Three-index inequalities that P, Q and G leave violated

Example 1: methylketene, in the valence orbitals of 6-31G

Methylketene (C₃H₄O, SMILES CC=C=O, with its heavy atoms numbered from the left). Its nuclei are fixed at these points, in Å:
C1 −0.331 1.676 0
C2 0.558 0.461 0
C3 0.125 −0.757 0
O −0.261 −1.857 0
H5 −1.377 1.384 0
H6 −0.137 2.284 0.883
H7 −0.137 2.284 −0.883
H8 1.623 0.625 0
We keep 22 electrons in 20 localized RHF/6-31G valence orbitals, freeze 8 core electrons and leave out everything beyond the span of the intrinsic atomic orbitals (built on a minimal ANO-RCC basis). Filled in Hartree–Fock: 1 = σ(C1–C2), 2 = σ(C1–H5), 3 = σ(C1–H6), 4 = σ(C1–H7), 5 = σ(C2–C3), 6 = πz(C2–C3), 7 = σ(C2–H8), 8 = σ(C3–O), 9 = π(C3–O), 10 = sp(O), 11 = pz(O). Empty: 12 = σ*(C1–C2), 13 = σ*(C1–H5), 14 = σ*(C1–H6), 15 = σ*(C1–H7), 16 = σ*(C2–C3), 17 = πz*(C2–C3), 18 = σ*(C2–H8), 19 = σ*(C3–O), 20 = π*(C3–O).

H is the Hamiltonian in these orbitals, defined by its integrals rounded to doubles, and E₀ is its lowest singlet energy, in this finite basis and not the continuum. Energies are in millihartree, measured from the Hartree–Fock energy, rounded to −190.66723 hartree. Hartree–Fock means the solution that our iterations reach, which need not be the lowest. Bounds are proved, rounding errors included, and other numbers are only computed. The bounds are rounded outwards, and the windows between them come from the printed numbers. A solve can stop short of its optimum, usually by under 0.1 millihartree, so two solves of the same program can differ slightly.

A lower bound L comes from a semidefinite program that writes H − L as a sum of squares, plus terms that vanish at this electron number and spin. The P, Q and G conditions supply the squares O†O in which O is a sum of terms a_p a_q (P), of terms a†_p a†_q (Q), or of terms a†_p a_q and a constant (G). The T2′ condition supplies (C + u)†(C + u) + (C + v)(C + v)†, whose three-body parts cancel. Here C is a sum of cubic terms a†_p a_q a_r, and u and v are sums of single annihilators. The T1 condition supplies C†C + CC† with C a sum of terms a_p a_q a_r. For a singlet, T1 and T2′ each split by the spin of C, into a doublet and a quartet part. The quartet part of T2′ has no u or v, so it is plain T2. The dual program minimizes the energy over one- and two-electron density matrices that give the vanishing terms a zero mean and no allowed square a negative one. No real state need have these relaxed density matrices. A square's mean is a quadratic form in its coefficients, so each condition says that this form's matrix has no negative eigenvalue. To write it, we normal-order the terms with respect to Hartree–Fock, and count distinct products of spin-orbital operators as orthonormal.

An upper bound comes from a trial state, for which we try two or more choices of orbitals and starting point, suggested by a rough solve with the whole T2′ doublet, and keep the most promising. Apart from the bound, we compute the state's second-order perturbation correction, from a random sample of its terms if there are too many to sum.

A selected-CI trial state of about 1 million determinants in localized orbitals gives E₀ ≤ −255.8, and second-order perturbation theory would lower its energy by 0.40. P, Q and G give E₀ ≥ −336.8, so the window between the bounds is 81.0 wide.

We show by hand that no state has the relaxed density matrices of P, Q and G. Any C that is cubic in creators and annihilators has {C†, C} = C†C + CC† ≥ 0, and this anticommutator is at most a two-electron operator. To find short C that violate it, we take the terms that weigh most in the lowest eigenvectors of the T1 and T2 matrices, up to 900 for each spin and symmetry, and run a beam search over sums of up to four of them. Here are a few, picked for both violation and variety, with their coefficients rounded to integers. Spin orbitals are written as an orbital's number and a spin, n is a†a, and means are in thousandths. Everything is real, so ⟨{B†, A}⟩ = ⟨{A†, B}⟩.

Inequality 1 is of type T1, on 6 = πz(C2–C3), 11 = pz(O) and 17 = πz*(C2–C3).
Let C = a17↑ a11↑ a6↑.
{C†, C} = 1 − n6↑ − n11↑ − n17↑ + n6↑ n11↑ + n6↑ n17↑ + n11↑ n17↑
operator | trial state | relaxed
n6↑ | 973.5 | 961.7
n11↑ | 986.8 | 977.0
n17↑ | 39.2 | 43.7
n6↑ n11↑ | 960.4 | 945.3
n6↑ n17↑ | 15.5 | 10.9
n11↑ n17↑ | 26.9 | 22.4
At the relaxed density matrices:
⟨{C†, C}⟩ = 1000 − 961.7 − 977.0 − 43.7 + 945.3 + 10.9 + 22.4 = −3.8
That is negative, where the trial state gives 3.3. Imposing T1 on this triple of orbitals, with every choice of spins, raises the lower bound by 0.15.

Inequality 2 is of type T2, on 2 = σ(C1–H5), 13 = σ*(C1–H5) and 20 = π*(C3–O).
Let C = a†20↓ a13↑ a2↑.
{C†, C} = n20↓ + n2↑ n13↑ − n2↑ n20↓ − n13↑ n20↓
operator | trial state | relaxed
n20↓ | 34.25 | 54.63
n2↑ n13↑ | 1.19 | 0.60
n2↑ n20↓ | 33.80 | 48.98
n13↑ n20↓ | 0.46 | 7.50
At the relaxed density matrices:
⟨{C†, C}⟩ = 54.63 + 0.60 − 48.98 − 7.50 = −1.25
That is negative, where the trial state gives 1.18. Imposing T2′ on this triple of orbitals, with every choice of spins and any u and v, raises the lower bound by 0.01.

Inequality 3 is of type T1, on 1 = σ(C1–C2), 12 = σ*(C1–C2) and 20 = π*(C3–O).
Let C = a20↑ a12↑ a1↑.
{C†, C} = 1 − n1↑ − n12↑ − n20↑ + n1↑ n12↑ + n1↑ n20↑ + n12↑ n20↑
operator | trial state | relaxed
n1↑ | 987.0 | 981.0
n12↑ | 12.3 | 20.3
n20↑ | 34.3 | 54.6
n1↑ n12↑ | 3.0 | 3.2
n1↑ n20↑ | 32.3 | 44.5
n12↑ n20↑ | 0.5 | 6.5
At the relaxed density matrices:
⟨{C†, C}⟩ = 1000 − 981.0 − 20.3 − 54.6 + 3.2 + 44.5 + 6.5 = −1.7
That is negative, where the trial state gives 2.2. Imposing T1 on this triple of orbitals, with every choice of spins, raises the lower bound by 0.03.

Inequality 4 is of type T2, on 3 = σ(C1–H6), 14 = σ*(C1–H6) and 17 = πz*(C2–C3).
Let A = a†17↑ a14↑ a3↑ and B = a†17↓ a14↓ a3↑.
{A†, A} = n17↑ + n3↑ n14↑ − n3↑ n17↑ − n14↑ n17↑
{B†, B} = n17↓ + n3↑ n14↓ − n3↑ n17↓ − n14↓ n17↓
{A†, B} = a†14↑ a†17↓ a14↓ a17↑
operator | trial state | relaxed
n17↑ | 39.23 | 43.70
n3↑ n14↑ | 1.32 | 0.72
n3↑ n17↑ | 38.49 | 36.89
n14↑ n17↑ | 0.48 | 8.00
a†14↑ a†17↓ a14↓ a17↑ | 0.05 | −0.99
n17↓ | 39.23 | 43.70
n3↑ n14↓ | 2.15 | 1.44
n3↑ n17↓ | 38.66 | 37.54
n14↓ n17↓ | 0.48 | 8.00
At the relaxed density matrices:
⟨{A†, A}⟩ = 43.70 + 0.72 − 36.89 − 8.00 = −0.47
⟨{B†, B}⟩ = 43.70 + 1.44 − 37.54 − 8.00 = −0.40
⟨{A†, B}⟩ = −0.99
Take C = A + B. Then ⟨{C†, C}⟩ = −0.47 − 0.40 − 2·0.99 = −2.85.
That is negative, where the trial state gives 3.92. Imposing T2′ on these triples of orbitals, with every choice of spins and any u and v, raises the lower bound by less than 0.01.

Inequality 5 is of type T1, on 1 = σ(C1–C2), 12 = σ*(C1–C2) and 20 = π*(C3–O).
Let A = a12↑ a1↑ a20↓ and B = a20↑ a12↑ a1↓.
{A†, A} = 1 − n1↑ − n12↑ − n20↓ + n1↑ n12↑ + n1↑ n20↓ + n12↑ n20↓
{B†, B} = 1 − n12↑ − n20↑ − n1↓ + n12↑ n20↑ + n1↓ n12↑ + n1↓ n20↑
{A†, B} = −a†1↑ a†20↓ a1↓ a20↑
operator | trial state | relaxed
n1↑ | 987.00 | 981.03
n12↑ | 12.26 | 20.30
n20↓ | 34.25 | 54.63
n1↑ n12↑ | 2.96 | 3.15
n1↑ n20↓ | 33.55 | 48.07
n12↑ n20↓ | 0.79 | 6.17
a†1↑ a†20↓ a1↓ a20↑ | 1.26 | 3.59
n20↑ | 34.25 | 54.63
n1↓ | 987.00 | 981.03
n12↑ n20↑ | 0.51 | 6.48
n1↓ n12↑ | 4.82 | 6.09
n1↓ n20↑ | 33.55 | 48.07
At the relaxed density matrices:
⟨{A†, A}⟩ = 1000 − 981.03 − 20.30 − 54.63 + 3.15 + 48.07 + 6.17 = 1.43
⟨{B†, B}⟩ = 1000 − 20.30 − 54.63 − 981.03 + 6.48 + 6.09 + 48.07 = 4.68
⟨{A†, B}⟩ = −3.59
Take C = 2A + B. Then ⟨{C†, C}⟩ = 4·1.43 + 4.68 − 4·3.59 = −3.96.
That is negative, where the trial state gives 15.49. Imposing T1 on these triples of orbitals, with every choice of spins, raises the lower bound by 0.03.

Inequality 6 is of type T1, on 5 = σ(C2–C3), 16 = σ*(C2–C3) and 20 = π*(C3–O).
Let A = a16↑ a5↑ a20↓, B = a20↑ a5↑ a16↓ and D = a20↑ a16↑ a5↓.
{A†, A} = 1 − n5↑ − n16↑ − n20↓ + n5↑ n16↑ + n5↑ n20↓ + n16↑ n20↓
{B†, B} = 1 − n5↑ − n20↑ − n16↓ + n5↑ n20↑ + n5↑ n16↓ + n16↓ n20↑
{D†, D} = 1 − n16↑ − n20↑ − n5↓ + n16↑ n20↑ + n5↓ n16↑ + n5↓ n20↑
{A†, B} = a†16↑ a†20↓ a16↓ a20↑
{A†, D} = −a†5↑ a†20↓ a5↓ a20↑
{B†, D} = a†5↑ a†16↓ a5↓ a16↑
operator | trial state | relaxed
n5↑ | 989.7 | 985.4
n16↑ | 9.3 | 13.8
n20↓ | 34.3 | 54.6
n5↑ n16↑ | 2.6 | 1.8
n5↑ n20↓ | 32.7 | 46.0
n16↑ n20↓ | 1.2 | 6.2
a†16↑ a†20↓ a16↓ a20↑ | 0.6 | 0.8
a†5↑ a†20↓ a5↓ a20↑ | 0.2 | 1.0
n20↑ | 34.3 | 54.6
n16↓ | 9.3 | 13.8
n5↑ n20↑ | 32.5 | 45.0
n5↑ n16↓ | 6.1 | 5.3
n16↓ n20↑ | 1.2 | 6.2
a†5↑ a†16↓ a5↓ a16↑ | 3.5 | 3.5
n5↓ | 989.7 | 985.4
n16↑ n20↑ | 0.6 | 5.4
n5↓ n16↑ | 6.1 | 5.3
n5↓ n20↑ | 32.7 | 46.0
At the relaxed density matrices:
⟨{A†, A}⟩ = 1000 − 985.4 − 13.8 − 54.6 + 1.8 + 46.0 + 6.2 = 0.2
⟨{B†, B}⟩ = 1000 − 985.4 − 54.6 − 13.8 + 45.0 + 5.3 + 6.2 = 2.7
⟨{D†, D}⟩ = 1000 − 13.8 − 54.6 − 985.4 + 5.4 + 5.3 + 46.0 = 2.9
⟨{A†, B}⟩ = 0.8
⟨{A†, D}⟩ = −1.0
⟨{B†, D}⟩ = 3.5
Take C = A − B + D. Then ⟨{C†, C}⟩ = 0.2 + 2.7 + 2.9 − 2·0.8 − 2·1.0 − 2·3.5 = −4.8.
That is negative, where the trial state gives 7.2. Imposing T1 on these triples of orbitals, with every choice of spins, raises the lower bound by 0.07.

Inequality 7 is of type T1, on 2 = σ(C1–H5), 3 = σ(C1–H6), 12 = σ*(C1–C2), 13 = σ*(C1–H5) and 15 = σ*(C1–H7).
Let A = a13↑ a2↑ a3↓, B = a13↑ a3↑ a2↓, D = a15↑ a13↑ a12↓ and F = a13↑ a12↑ a15↓.
{A†, A} = 1 − n2↑ − n13↑ − n3↓ + n2↑ n13↑ + n2↑ n3↓ + n3↓ n13↑
{B†, B} = 1 − n3↑ − n13↑ − n2↓ + n3↑ n13↑ + n2↓ n3↑ + n2↓ n13↑
{D†, D} = 1 − n13↑ − n15↑ − n12↓ + n13↑ n15↑ + n12↓ n13↑ + n12↓ n15↑
{F†, F} = 1 − n12↑ − n13↑ − n15↓ + n12↑ n13↑ + n12↑ n15↓ + n13↑ n15↓
{A†, B} = a†2↑ a†3↓ a2↓ a3↑
{A†, D} = −a†2↑ a†3↓ a12↓ a15↑
{A†, F} = a†2↑ a†3↓ a15↓ a12↑
{B†, D} = −a†3↑ a†2↓ a12↓ a15↑
{B†, F} = a†3↑ a†2↓ a15↓ a12↑
{D†, F} = −a†15↑ a†12↓ a15↓ a12↑
operator | trial state | relaxed
n2↑ | 988.79 | 984.66
n13↑ | 11.09 | 15.26
n3↓ | 988.56 | 984.13
n2↑ n13↑ | 1.19 | 0.60
n2↑ n3↓ | 978.16 | 975.16
n3↓ n13↑ | 10.44 | 8.51
a†2↑ a†3↓ a2↓ a3↑ | 0.62 | 0.02
a†2↑ a†3↓ a12↓ a15↑ | 5.35 | 30.69
a†2↑ a†3↓ a15↓ a12↑ | 5.31 | 30.52
n3↑ | 988.56 | 984.13
n2↓ | 988.79 | 984.66
n3↑ n13↑ | 10.54 | 8.84
n2↓ n3↑ | 978.16 | 975.16
n2↓ n13↑ | 2.13 | 1.40
a†3↑ a†2↓ a12↓ a15↑ | 5.31 | 30.52
a†3↑ a†2↓ a15↓ a12↑ | 5.35 | 30.69
n15↑ | 11.25 | 15.66
n12↓ | 12.26 | 20.30
n13↑ n15↑ | 0.17 | 6.62
n12↓ n13↑ | 0.74 | 7.80
n12↓ n15↑ | 0.76 | 7.64
a†15↑ a†12↓ a15↓ a12↑ | 0.52 | 0.64
n12↑ | 12.26 | 20.30
n15↓ | 11.25 | 15.66
n12↑ n13↑ | 0.22 | 7.09
n12↑ n15↓ | 0.76 | 7.64
n13↑ n15↓ | 0.70 | 6.81
At the relaxed density matrices:
⟨{A†, A}⟩ = 1000 − 984.66 − 15.26 − 984.13 + 0.60 + 975.16 + 8.51 = 0.22
⟨{B†, B}⟩ = 1000 − 984.13 − 15.26 − 984.66 + 8.84 + 975.16 + 1.40 = 1.35
⟨{D†, D}⟩ = 1000 − 15.26 − 15.66 − 20.30 + 6.62 + 7.80 + 7.64 = 970.84
⟨{F†, F}⟩ = 1000 − 20.30 − 15.26 − 15.66 + 7.09 + 7.64 + 6.81 = 970.32
⟨{A†, B}⟩ = 0.02
⟨{A†, D}⟩ = −30.69
⟨{A†, F}⟩ = 30.52
⟨{B†, D}⟩ = −30.52
⟨{B†, F}⟩ = 30.69
⟨{D†, F}⟩ = −0.64
Take C = 15A + 11B + D − F. Then ⟨{C†, C}⟩ = 225·0.22 + 121·1.35 + 970.84 + 970.32 + 330·0.02 − 30·30.69 − 30·30.52 − 22·30.52 − 22·30.69 + 2·0.64 = −1021.03.
That is negative, where the trial state gives 2178.41. Imposing T1 on these triples of orbitals, with every choice of spins, raises the lower bound by 0.18.

Now we try longer operators. For each condition below we find the lowest eigenvector of its whole matrix at the relaxed density matrices of P, Q and G. We rank its cubic terms by their squared coefficient times their diagonal element's height above that eigenvalue. We take the highest, with every choice of spins on the same orbitals, and impose the condition on those alone, with any u and v for T2′. The eigenvalues are those of that smaller matrix, in thousandths. A negative eigenvalue is a violation, and any above −0.05 is shown as 0.

T1 doublet:
cubic terms | lowest eigenvalue | fifth | E₀ ≥ | gain
20 | −7.0 | −1.8 | −335.4 | 1.4
36 | −8.7 | −2.9 | −334.1 | 2.7
138 | −10.1 | −5.8 | −332.3 | 4.5
393 | −11.3 | −8.9 | −327.0 | 9.8
1239 | −11.9 | −10.3 | −315.4 | 21.4
2660 (all) | −11.9 | −11.4 | −299.1 | 37.7

T1 quartet:
cubic terms | lowest eigenvalue | fifth | E₀ ≥ | gain
10 | −5.5 | 0 | −336.4 | 0.4
30 | −6.3 | 0 | −336.1 | 0.7
100 | −6.9 | −0.9 | −335.5 | 1.3
300 | −7.1 | −2.7 | −333.3 | 3.5
1140 (all) | −7.2 | −5.8 | −323.8 | 13.0

T2 quartet:
cubic terms | lowest eigenvalue | fifth | E₀ ≥ | gain
10 | −2.4 | 0 | −336.7 | 0.1
30 | −5.5 | 0 | −336.4 | 0.4
100 | −9.4 | −1.8 | −335.1 | 1.7
300 | −11.1 | −4.7 | −332.2 | 4.6
1000 | −12.2 | −7.7 | −321.5 | 15.3
3800 (all) | −12.4 | −10.8 | −300.2 | 36.6

T2′ doublet:
cubic terms | lowest eigenvalue | fifth | E₀ ≥ | gain
14 | −2.6 | 0 | −336.7 | 0.1
47 | −15.1 | 0 | −335.3 | 1.5
166 | −27.4 | −4.7 | −331.4 | 5.4
480 | −35.1 | −9.8 | −320.1 | 16.7
1521 | −39.8 | −14.6 | −306.6 | 30.2
3948 | −41.3 | −21.1 | −292.6 | 44.2
8000 (all) | −41.4 | −32.5 | −258.7 | 78.1

Example 2: propadienone with its C3–O bond stretched to 1.55 Å, in the valence orbitals of 6-31G

The definitions and methods carry over from above, with every symbol now referring to this example.

Propadienone (C₃H₂O, SMILES C=C=C=O, with its heavy atoms numbered from the left), with its C3–O bond stretched from 1.17 to 1.55 Å. Its nuclei are fixed at these points, in Å:
C1 −0.057 −1.954 0
C2 0.171 −0.659 0
C3 −0.049 0.594 0
O −0.012 2.144 0
H5 0.76 −2.661 0
H6 −1.056 −2.375 0
We keep 20 electrons in 18 localized RHF/6-31G valence orbitals, freeze 8 core electrons and leave out everything beyond the span of the intrinsic atomic orbitals (built on a minimal ANO-RCC basis). Filled in Hartree–Fock: 1 = σ(C1–C2), 2 = πz(C1–C2–C3), 3 = σ(C1–H5), 4 = σ(C1–H6), 5 = σ(C2–C3), 6 = π(C2–C3), 7 = σ(C3–O), 8 = πz(C3–O), 9 = s(O), 10 = p(O). Empty: 11 = πz*(C1–C2), 12 = σ*(C1–C2), 13 = σ*(C1–H5), 14 = σ*(C1–H6), 15 = σ*(C2–C3), 16 = π*(C2–C3), 17 = σ*(C3–O), 18 = πz*(C3–O).

Energies are in millihartree, measured from the Hartree–Fock energy, rounded to −189.33871 hartree.

A selected-CI trial state of about 1 million determinants in localized orbitals gives E₀ ≤ −298.5, and second-order perturbation theory would lower its energy by 0.54. P, Q and G give E₀ ≥ −396.0, so the window between the bounds is 97.5 wide.

Inequality 1 is of type T1, on 2 = πz(C1–C2–C3), 11 = πz*(C1–C2) and 18 = πz*(C3–O).
Let C = a18↑ a11↑ a2↑.
{C†, C} = 1 − n2↑ − n11↑ − n18↑ + n2↑ n11↑ + n2↑ n18↑ + n11↑ n18↑
operator | trial state | relaxed
n2↑ | 950.9 | 935.2
n11↑ | 70.1 | 103.1
n18↑ | 89.2 | 118.5
n2↑ n11↑ | 35.1 | 52.0
n2↑ n18↑ | 73.9 | 81.4
n11↑ n18↑ | 4.3 | 14.3
At the relaxed density matrices:
⟨{C†, C}⟩ = 1000 − 935.2 − 103.1 − 118.5 + 52.0 + 81.4 + 14.3 = −9.1
That is negative, where the trial state gives 3.1. Imposing T1 on this triple of orbitals, with every choice of spins, raises the lower bound by 0.28.

Inequality 2 is of type T2, on 6 = π(C2–C3), 8 = πz(C3–O), 10 = p(O), 16 = π*(C2–C3) and 18 = πz*(C3–O).
Let A = a†18↓ a16↑ a6↑ and B = a†8↓ a10↑ a6↑.
{A†, A} = n18↓ + n6↑ n16↑ − n6↑ n18↓ − n16↑ n18↓
{B†, B} = n8↓ + n6↑ n10↑ − n6↑ n8↓ − n8↓ n10↑
{A†, B} = −a†16↑ a†8↓ a18↓ a10↑
operator | trial state | relaxed
n18↓ | 89.2 | 118.5
n6↑ n16↑ | 14.4 | 8.0
n6↑ n18↓ | 82.5 | 98.5
n16↑ n18↓ | 9.2 | 22.7
a†16↑ a†8↓ a18↓ a10↑ | −17.6 | −29.1
n8↓ | 891.7 | 889.6
n6↑ n10↑ | 949.1 | 903.2
n6↑ n8↓ | 856.4 | 836.2
n8↓ n10↑ | 884.1 | 859.9
At the relaxed density matrices:
⟨{A†, A}⟩ = 118.5 + 8.0 − 98.5 − 22.7 = 5.3
⟨{B†, B}⟩ = 889.6 + 903.2 − 836.2 − 859.9 = 96.7
⟨{A†, B}⟩ = 29.1
Take C = 3A − B. Then ⟨{C†, C}⟩ = 9·5.3 + 96.7 − 6·29.1 = −30.2.
That is negative, where the trial state gives 101.8. Imposing T2′ on these triples of orbitals, with every choice of spins and any u and v, raises the lower bound by 0.03.

Inequality 3 is of type T1, on 4 = σ(C1–H6), 6 = π(C2–C3), 10 = p(O) and 16 = π*(C2–C3).
Let A = a16↑ a10↑ a6↑ and B = a16↑ a10↑ a4↑.
{A†, A} = 1 − n6↑ − n10↑ − n16↑ + n6↑ n10↑ + n6↑ n16↑ + n10↑ n16↑
{B†, B} = 1 − n4↑ − n10↑ − n16↑ + n4↑ n10↑ + n4↑ n16↑ + n10↑ n16↑
{A†, B} = −a†6↑ a4↑ + n10↑ a†6↑ a4↑ + n16↑ a†6↑ a4↑
operator | trial state | relaxed
n6↑ | 958.84 | 931.68
n10↑ | 990.17 | 964.79
n16↑ | 49.29 | 57.38
n6↑ n10↑ | 949.11 | 903.23
n6↑ n16↑ | 14.44 | 7.97
n10↑ n16↑ | 40.77 | 33.83
a†6↑ a4↑ | −2.97 | −6.76
n10↑ a†6↑ a4↑ | −2.96 | −8.15
n16↑ a†6↑ a4↑ | −2.12 | −3.12
n4↑ | 987.93 | 981.98
n4↑ n10↑ | 978.21 | 951.18
n4↑ n16↑ | 47.80 | 48.91
At the relaxed density matrices:
⟨{A†, A}⟩ = 1000 − 931.68 − 964.79 − 57.38 + 903.23 + 7.97 + 33.83 = −8.82
⟨{B†, B}⟩ = 1000 − 981.98 − 964.79 − 57.38 + 951.18 + 48.91 + 33.83 = 29.77
⟨{A†, B}⟩ = 6.76 − 8.15 − 3.12 = −4.51
Take C = 5A + B. Then ⟨{C†, C}⟩ = −25·8.82 + 29.77 − 10·4.51 = −235.83.
That is negative, where the trial state gives 168.79. Imposing T1 on these triples of orbitals, with every choice of spins, raises the lower bound by 0.28.

Inequality 4 is of type T1, on 6 = π(C2–C3), 10 = p(O) and 16 = π*(C2–C3).
Let A = a16↑ a6↑ a10↓, B = a16↑ a10↑ a6↓ and D = a10↑ a6↑ a16↓.
{A†, A} = 1 − n6↑ − n16↑ − n10↓ + n6↑ n16↑ + n6↑ n10↓ + n10↓ n16↑
{B†, B} = 1 − n10↑ − n16↑ − n6↓ + n10↑ n16↑ + n6↓ n10↑ + n6↓ n16↑
{D†, D} = 1 − n6↑ − n10↑ − n16↓ + n6↑ n10↑ + n6↑ n16↓ + n10↑ n16↓
{A†, B} = a†6↑ a†10↓ a6↓ a10↑
{A†, D} = a†16↑ a†10↓ a16↓ a10↑
{B†, D} = −a†16↑ a†6↓ a16↓ a6↑
operator | trial state | relaxed
n6↑ | 958.8 | 931.7
n16↑ | 49.3 | 57.4
n10↓ | 990.2 | 964.8
n6↑ n16↑ | 14.4 | 8.0
n6↑ n10↓ | 949.8 | 907.5
n10↓ n16↑ | 47.8 | 47.4
a†6↑ a†10↓ a6↓ a10↑ | 0.7 | 4.3
a†16↑ a†10↓ a16↓ a10↑ | 7.1 | 13.6
n10↑ | 990.2 | 964.8
n6↓ | 958.8 | 931.7
n10↑ n16↑ | 40.8 | 33.8
n6↓ n10↑ | 949.8 | 907.5
n6↓ n16↑ | 20.6 | 17.0
a†16↑ a†6↓ a16↓ a6↑ | 6.1 | 9.1
n16↓ | 49.3 | 57.4
n6↑ n10↑ | 949.1 | 903.2
n6↑ n16↓ | 20.6 | 17.0
n10↑ n16↓ | 47.8 | 47.4
At the relaxed density matrices:
⟨{A†, A}⟩ = 1000 − 931.7 − 57.4 − 964.8 + 8.0 + 907.5 + 47.4 = 9.0
⟨{B†, B}⟩ = 1000 − 964.8 − 57.4 − 931.7 + 33.8 + 907.5 + 17.0 = 4.4
⟨{D†, D}⟩ = 1000 − 931.7 − 964.8 − 57.4 + 903.2 + 17.0 + 47.4 = 13.7
⟨{A†, B}⟩ = 4.3
⟨{A†, D}⟩ = 13.6
⟨{B†, D}⟩ = −9.1
Take C = A − B − D. Then ⟨{C†, C}⟩ = 9.0 + 4.4 + 13.7 − 2·4.3 − 2·13.6 − 2·9.1 = −26.9.
That is negative, where the trial state gives 18.0. Imposing T1 on these triples of orbitals, with every choice of spins, raises the lower bound by 0.26.

Inequality 5 is of type T2, on 2 = πz(C1–C2–C3), 7 = σ(C3–O), 8 = πz(C3–O), 11 = πz*(C1–C2), 17 = σ*(C3–O) and 18 = πz*(C3–O).
Let A = a†17↑ a11↑ a2↑, B = a†17↑ a18↑ a2↑ and D = a†7↑ a8↑ a2↑.
{A†, A} = n17↑ + n2↑ n11↑ − n2↑ n17↑ − n11↑ n17↑
{B†, B} = n17↑ − n2↑ n17↑ + n2↑ n18↑ − n17↑ n18↑
{D†, D} = n7↑ − n2↑ n7↑ + n2↑ n8↑ − n7↑ n8↑
{A†, B} = n2↑ a†11↑ a18↑ − n17↑ a†11↑ a18↑
{A†, D} = a†7↑ a†11↑ a17↑ a8↑
{B†, D} = a†7↑ a†18↑ a17↑ a8↑
operator | trial state | relaxed
n17↑ | 49.6 | 61.1
n2↑ n11↑ | 35.1 | 52.0
n2↑ n17↑ | 46.9 | 53.0
n11↑ n17↑ | 4.2 | 10.2
n2↑ a†11↑ a18↑ | −40.5 | −59.4
n17↑ a†11↑ a18↑ | −4.0 | 0.5
a†7↑ a†11↑ a17↑ a8↑ | 4.2 | 7.5
n2↑ n18↑ | 73.9 | 81.4
n17↑ n18↑ | 8.5 | 19.3
a†7↑ a†18↑ a17↑ a8↑ | −18.8 | −30.1
n7↑ | 956.4 | 948.9
n2↑ n7↑ | 909.4 | 895.6
n2↑ n8↑ | 846.8 | 838.5
n7↑ n8↑ | 856.6 | 844.8
At the relaxed density matrices:
⟨{A†, A}⟩ = 61.1 + 52.0 − 53.0 − 10.2 = 49.9
⟨{B†, B}⟩ = 61.1 − 53.0 + 81.4 − 19.3 = 70.2
⟨{D†, D}⟩ = 948.9 − 895.6 + 838.5 − 844.8 = 47.0
⟨{A†, B}⟩ = −59.4 − 0.5 = −59.9
⟨{A†, D}⟩ = 7.5
⟨{B†, D}⟩ = −30.1
Take C = 2A + 2B + D. Then ⟨{C†, C}⟩ = 4·49.9 + 4·70.2 + 47.0 − 8·59.9 + 4·7.5 − 4·30.1 = −42.2.
That is negative, where the trial state gives 93.6. Imposing T2′ on these triples of orbitals, with every choice of spins and any u and v, raises the lower bound by 0.08.

Inequality 6 is of type T1, on 1 = σ(C1–C2), 2 = πz(C1–C2–C3), 11 = πz*(C1–C2), 12 = σ*(C1–C2) and 18 = πz*(C3–O).
Let A = a11↑ a2↑ a18↓, B = a18↑ a11↑ a2↓, D = a18↑ a2↑ a11↓ and F = a12↑ a1↑ a18↓.
{A†, A} = 1 − n2↑ − n11↑ − n18↓ + n2↑ n11↑ + n2↑ n18↓ + n11↑ n18↓
{B†, B} = 1 − n11↑ − n18↑ − n2↓ + n11↑ n18↑ + n2↓ n11↑ + n2↓ n18↑
{D†, D} = 1 − n2↑ − n18↑ − n11↓ + n2↑ n18↑ + n2↑ n11↓ + n11↓ n18↑
{F†, F} = 1 − n1↑ − n12↑ − n18↓ + n1↑ n12↑ + n1↑ n18↓ + n12↑ n18↓
{A†, B} = −a†2↑ a†18↓ a2↓ a18↑
{A†, D} = a†11↑ a†18↓ a11↓ a18↑
{A†, F} = a†2↑ a†11↑ a12↑ a1↑
{B†, D} = a†11↑ a†2↓ a11↓ a2↑
{B†, F} = 0
{D†, F} = 0
operator | trial state | relaxed
n2↑ | 950.9 | 935.2
n11↑ | 70.1 | 103.1
n18↓ | 89.2 | 118.5
n2↑ n11↑ | 35.1 | 52.0
n2↑ n18↓ | 82.8 | 100.1
n11↑ n18↓ | 11.6 | 27.3
a†2↑ a†18↓ a2↓ a18↑ | 8.9 | 18.6
a†11↑ a†18↓ a11↓ a18↑ | 7.3 | 13.1
a†2↑ a†11↑ a12↑ a1↑ | −0.7 | −2.0
n18↑ | 89.2 | 118.5
n2↓ | 950.9 | 935.2
n11↑ n18↑ | 4.3 | 14.3
n2↓ n11↑ | 38.1 | 56.3
n2↓ n18↑ | 82.8 | 100.1
a†11↑ a†2↓ a11↓ a2↑ | 3.0 | 4.4
n11↓ | 70.1 | 103.1
n2↑ n18↑ | 73.9 | 81.4
n2↑ n11↓ | 38.1 | 56.3
n11↓ n18↑ | 11.6 | 27.3
n1↑ | 989.6 | 984.2
n12↑ | 10.4 | 15.2
n1↑ n12↑ | 3.0 | 2.2
n1↑ n18↓ | 88.3 | 109.0
n12↑ n18↓ | 1.1 | 7.2
At the relaxed density matrices:
⟨{A†, A}⟩ = 1000 − 935.2 − 103.1 − 118.5 + 52.0 + 100.1 + 27.3 = 22.6
⟨{B†, B}⟩ = 1000 − 103.1 − 118.5 − 935.2 + 14.3 + 56.3 + 100.1 = 13.9
⟨{D†, D}⟩ = 1000 − 935.2 − 118.5 − 103.1 + 81.4 + 56.3 + 27.3 = 8.2
⟨{F†, F}⟩ = 1000 − 984.2 − 15.2 − 118.5 + 2.2 + 109.0 + 7.2 = 0.5
⟨{A†, B}⟩ = −18.6
⟨{A†, D}⟩ = 13.1
⟨{A†, F}⟩ = −2.0
⟨{B†, D}⟩ = 4.4
Take C = 3A + 3B − 3D + F. Then ⟨{C†, C}⟩ = 9·22.6 + 9·13.9 + 9·8.2 + 0.5 − 18·18.6 − 18·13.1 − 6·2.0 − 18·4.4 = −259.0.
That is negative, where the trial state gives 82.7. Imposing T1 on these triples of orbitals, with every choice of spins, raises the lower bound by 0.48.

Now we try longer operators.

T1 doublet:
cubic terms | lowest eigenvalue | fifth | E₀ ≥ | gain
15 | −8.1 | 0 | −395.9 | 0.1
46 | −14.4 | 0 | −395.5 | 0.5
153 | −18.8 | −7.5 | −394.2 | 1.8
424 | −20.9 | −12.5 | −389.1 | 6.9
1938 (all) | −21.4 | −17.3 | −358.5 | 37.5

T1 quartet:
cubic terms | lowest eigenvalue | fifth | E₀ ≥ | gain
10 | −11.3 | 0 | −395.5 | 0.5
30 | −12.9 | 0 | −394.9 | 1.1
100 | −14.1 | −2.8 | −393.0 | 3.0
816 (all) | −14.5 | −9.2 | −382.4 | 13.6

T2′ doublet:
cubic terms | lowest eigenvalue | fifth | E₀ ≥ | gain
17 | 0 | 0 | −396.0 | 0.0
52 | −25.8 | 0 | −393.9 | 2.1
151 | −44.4 | −3.3 | −388.2 | 7.8
472 | −55.8 | −16.2 | −375.6 | 20.4
1399 | −61.4 | −25.8 | −348.0 | 48.0
5832 (all) | −62.7 | −45.2 | −305.3 | 90.7